Is there a gap in a four-state chain with the moves 01 ↔ 10 and 03 ↔ 21 ↔ 30?

Each site of an infinite chain has the states |0⟩, |1⟩, |2⟩, |3⟩, and H = Σhᵢ, where hᵢ acts on 2 consecutive sites as P₁ + P₂ + P₃, with orthogonal projectors on
P₁: |01⟩ − |10⟩
P₂: 2|03⟩ − 3|21⟩ + |30⟩
P₃: |22⟩
Bound Δ, the infimum of the positive spectrum over all finite defects and domain walls between zero-energy states.

All bounds are rounded outwards (lower ones down, upper ones up).

The moves conserve the counts N(1) − N(2) and N(1) + N(3). Up to period 3, the repeating patterns on which no term acts are 0, 1, 3, 02, 13, 23, 002, 113, 123, 133 and 233.

On 3 sites, h₁+h₂ splits the strings on which it acts into connected classes:
001 010 100 (and 1 more with this spectrum): [[1,−1,0], [−1,2,−1], [0,−1,1]]/2, eigenvalues 0, 1/2, 3/2
003 021 030 201 210 300: [[4,−6,2,0,0,0], [−6,9,−3,0,0,0], [2,−3,5,0,−6,2], [0,0,0,7,−7,0], [0,0,−6,−7,16,−3], [0,0,2,0,−3,1]]/14, characteristic polynomial x³(x − 1)(196x² − 392x + 129), eigenvalues 0 (×3), (14 − √67)/14, 1, (14 + √67)/14
012 102: [[1,−1], [−1,1]]/2, eigenvalues 0, 1
013 103 121 130: [[7,−7,0,0], [−7,11,−6,2], [0,−6,9,−3], [0,2,−3,1]]/14, characteristic polynomial x²(7x² − 14x + 6), eigenvalues 0 (×2), (7 − √7)/7, (7 + √7)/7
022 (and 4 more with this spectrum): 1
031 211 301 310: [[4,−6,2,0], [−6,9,−3,0], [2,−3,8,−7], [0,0,−7,7]]/14, characteristic polynomial x²(28x² − 56x + 27), eigenvalues 0 (×2), (14 − √7)/14, (14 + √7)/14
032 212 302: [[4,−6,2], [−6,9,−3], [2,−3,1]]/14, eigenvalues 0 (×2), 1
033 213 303 321 330: [[4,−6,2,0,0], [−6,9,−3,0,0], [2,−3,5,−6,2], [0,0,−6,9,−3], [0,0,2,−3,1]]/14, eigenvalues 0 (×3), 6/7, 8/7
203 221 230: [[4,−6,2], [−6,23,−3], [2,−3,1]]/14, characteristic polynomial x(14x² − 28x + 5), eigenvalues 0, (14 − 3√14)/14, (14 + 3√14)/14
222: 2

Lower bounds. Let εₘ be the least nonzero level of m consecutive terms with open ends. Terms more than 1 apart commute, so their products are ≥ 0, and ‖h‖ ≤ 1. Squaring the block and adding its translates, as Knabe did, then gives Δ ≥ (mεₘ − 1)/(m − 1), which no length below makes positive. A semidefinite program also looks for a γ for which H² − γH splits into positive m-term pieces and positive distant products, so Δ ≥ γ.
m | largest matrix | εₘ ≥ | in the class of | unknowns in the program | γ | seconds
2 | 6 | 0.1982 | 203 | 3 | fails (≈ −0.073) | 0.02
3 | 15 | 0.1762 | 2031 | 32 | none | 0.07
4 | 35 | 0.1427 | 00003 | 289 | none | 0.3
5 | 84 | 0.0986 | 000003 | – | not run | 0.3
6 | 210 | 0.0725 | 0000003 | – | not run | 1

Upper bounds. H maps a finite defect in such patterns only to other shapes and positions of it, and any positive level among these is at least Δ (z is the Bloch phase per step, tried at ±1). A search of hundreds of defects for low levels gave these examples:
- …333 0 333… and …333 21 333… form a closed class, which travels in steps of 1. On it 14H = [[5+2z+2z⁻¹,−3−6z⁻¹], [−3−6z,9]]. At z = −1 there is 1 zero mode, and the next level is 5/7.
- …000 2032 000…, …000 2212 000… and …000 2302 000… form a closed class, which stays in place. On it 14H = [[4,−6,2], [−6,23,−3], [2,−3,1]]. Here there is 1 zero mode, and the next level is (14 − 3√14)/14 ≤ 0.1983.
- …000 1 000… only hops, in steps of 1. On it 2H = 2 − z − z⁻¹. Its rank is 0 at z = 1 but 1 at z = −1. So a band rises continuously from zero, as about 0.50 times the squared change in wave number.

Hence Δ = 0, and no block of any length could give a positive bound.